A correlation in the repulsive lattice gas on the cubic net of linked octahedra

The infinite cubic net of linked octahedra has sites A to F in each cell (x,y,z). The bonds are A–B, A–C, A–D, A–E, A–F(0,0,−1), B–C, B–D, B–E(0,−1,0), B–F, C–D(−1,0,0), C–E, C–F, D–E, D–F, E–F and their translates, where a bare letter means cell 0. Each site holds n = 0 or 1 particles. The Boltzmann weight has a factor (2/3)^(nᵢnⱼ) for each bond and 5^nᵢ for each site. Bound ⟨nᵢnⱼ⟩ on sites B and D, averaged over the lattice's symmetries, in any periodic Gibbs state.

Bounds are rounded outwards (lower ones down, upper ones up), and the gaps between them come from the printed numbers.

Averaging over lattice symmetries keeps a state Gibbs. In a Gibbs state any finite set of free sites has Boltzmann probabilities given its boundary (the Dobrushin–Lanford–Ruelle equations), but the boundary's distribution is unknown. So any quantity's average lies between its least and greatest conditional mean, and terms that average to zero by symmetry may be added to it first. The tables give these conditional means, with one boundary state for each distinct row of means, and in each ⟨X⟩ is the wanted average.

Let site 0 = A be free, with the boundary 1 = B, 2 = C, 3 = D, 4 = E, 5 = F(0,0,−1). Take X = (n₀n₁ + n₀n₂ + n₀n₃ + n₀n₄)/4, Y = n₀, V = (n₁ + n₂ + n₃ + n₄)/4 and W = (n₁n₂ + n₁n₃ + n₂n₄ + n₃n₄)/4. By symmetry ⟨Y⟩ = ⟨V⟩ and ⟨X⟩ = ⟨W⟩.
boundary | odds 0:1 | X | Y | V | W | X + (11/30)(Y − V) − (7/40)(X − W) | X + (3/8)(Y − V) − (2/11)(X − W)
00000 | 1:5 | 0 | 5/6 | 0 | 0 | 0.306 | 0.313
00001 | 3:10 | 0 | 10/13 | 0 | 0 | 0.282 | 0.288
00010 | 3:10 | 5/26 | 10/13 | 1/4 | 0 | 0.349 | 0.352
00011 | 9:20 | 5/29 | 20/29 | 1/4 | 0 | 0.303 | 0.306
00110 | 9:20 | 10/29 | 20/29 | 1/2 | 1/4 | 0.398 | 0.399
00111 | 27:40 | 20/67 | 40/67 | 1/2 | 1/4 | 0.326 | 0.326
01100 | 9:20 | 10/29 | 20/29 | 1/2 | 0 | 0.354 | 0.353
01101 | 27:40 | 20/67 | 40/67 | 1/2 | 0 | 0.282 | 0.281
01110 | 27:40 | 30/67 | 40/67 | 3/4 | 1/2 | 0.401 | 0.3999
01111 | 81:80 | 60/161 | 80/161 | 3/4 | 1/2 | 0.302 | 0.301
11110 | 81:80 | 80/161 | 80/161 | 1 | 1 | 0.400 | 0.3997
11111 | 243:160 | 160/403 | 160/403 | 1 | 1 | 349/1240 | 0.281
X + (11/30)(Y − V) − (7/40)(X − W) is least at 11111, so ⟨X⟩ ≥ 349/1240. X + (3/8)(Y − V) − (2/11)(X − W) is greatest at 01110, so ⟨X⟩ ≤ 0.3999.

Let sites 0 = A and 1 = B be free, with the boundary 2 = C, 3 = D, 4 = E, 5 = F(0,0,−1), 6 = E(0,−1,0), 7 = F. Take X = n₀n₁, Y = (n₀ + n₁)/2, V = (n₂ + n₃ + n₄ + n₅ + n₆ + n₇)/6 and W = (n₀n₂ + n₀n₃ + n₁n₂ + n₁n₃)/4. By symmetry ⟨Y⟩ = ⟨V⟩ and ⟨X⟩ = ⟨W⟩.
boundary | odds 00:01:10:11 | X | Y | V | W | X − (15/74)(Y − V) − (7/46)(X − W) | X − (8/33)(Y − V) − (4/35)(X − W)
000000 | 3:15:15:50 | 50/83 | 65/83 | 0 | 0 | 0.352 | 0.34371
000001 | 9:30:45:100 | 25/46 | 275/368 | 1/6 | 0 | 0.343 | 0.341
000011 | 27:60:135:200 | 100/211 | 595/844 | 1/3 | 0 | 0.3265 | 0.330
000101 | 27:90:90:200 | 200/407 | 290/407 | 1/3 | 0 | 0.340 | 0.343
000111 | 81:180:270:400 | 400/931 | 625/931 | 1/2 | 0 | 0.330 | 0.339
001111 | 243:540:540:800 | 0.3768 | 0.6312 | 2/3 | 0 | 0.327 | 0.342
010000 | 27:90:90:200 | 200/407 | 290/407 | 1/6 | 145/407 | 0.360 | 0.3436
010001 | 81:180:270:400 | 400/931 | 625/931 | 1/3 | 0.336 | 0.347 | 0.337
010011 | 243:360:810:800 | 0.3615 | 0.6258 | 1/2 | 0.3129 | 0.329 | 0.325
010101 | 243:540:540:800 | 0.377 | 0.631 | 1/2 | 0.316 | 0.341 | 0.338
010111 | 729:1080:1620:1600 | 0.3182 | 0.5866 | 2/3 | 0.2933 | 0.331 | 0.335
011111 | 2187:3240:3240:3200 | 0.270 | 0.543 | 5/6 | 0.271 | 0.329 | 0.340
110000 | 243:540:540:800 | 0.377 | 0.631 | 1/3 | 0.631 | 0.355 | 0.334
110001 | 729:1080:1620:1600 | 0.318 | 0.587 | 1/2 | 0.587 | 0.341 | 0.328
110011 | 2187:2160:4860:3200 | 0.25792 | 0.54082 | 2/3 | 0.54082 | 0.32648 | 0.321
110101 | 2187:3240:3240:3200 | 0.2697 | 0.5427 | 2/3 | 0.5427 | 0.336 | 0.331
110111 | 6561:6480:9720:6400 | 0.2195 | 0.4972 | 5/6 | 0.4972 | 0.330 | 0.333
111111 | 19683:19440:19440:12800 | 0.179 | 0.452 | 1 | 0.452 | 0.332 | 0.343
X − (15/74)(Y − V) − (7/46)(X − W) is least at 110011, so ⟨X⟩ ≥ 0.3264. X − (8/33)(Y − V) − (4/35)(X − W) is greatest at 000000, so ⟨X⟩ ≤ 0.3438.

Using every such identity gives a linear program for the boundary states' probabilities. Each row below adds one set of free sites, which replaces any that it contains. Gaps are relative to |⟨nᵢnⱼ⟩|, which is 0.335 at the last row's midpoint.
region added | unknowns | ⟨nᵢnⱼ⟩ ≥ | ⟨nᵢnⱼ⟩ ≤ | gap | time
each single site | 12 | 0.305 | 0.356 | 15% | 0.01 s
A, B | 30 | 0.3313 | 0.3385 | 2.1% | 0.02 s
F(0,0,−1), A | 64 | 0.3313 | 0.3385 | 2.1% | 0.04 s
A, B, C | 54 | 0.3313 | 0.3385 | 2.1% | 0.04 s
A, B, E | 90 | 0.3333 | 0.3363 | 0.90% | 0.09 s
A, B, C, D | 64 | 0.3333 | 0.3363 | 0.90% | 0.05 s
A, B, C, D, E | 58 | 0.3333 | 0.3363 | 0.90% | 0.05 s
A, B, C, D, E, F | 44 | 0.3333 | 0.3363 | 0.90% | 0.05 s
A, B, C, D, E, F, A(0,0,1) | 110 | 0.33433 | 0.33467 | 0.10% | 0.4 s
A, B, C, D, E, F, A(0,0,1), B(0,0,1) | 640 | 0.334483 | 0.334545 | 0.019% | 18 s

In row 8, the range is [0.3020, 0.3867] from one region and its own symmetries alone, [0.3333, 0.3363] with identities between single sites and the same with those between pairs. With the weight (2/3)^(nᵢnⱼ) changed to w^(nᵢnⱼ), row 8 gives [0.1088, 0.1149] at w = 1/3, [0.1993, 0.2048] at w = 1/2, [0.4738, 0.4747] at w = 4/5 and [0.5595, 0.5598] at w = 7/8.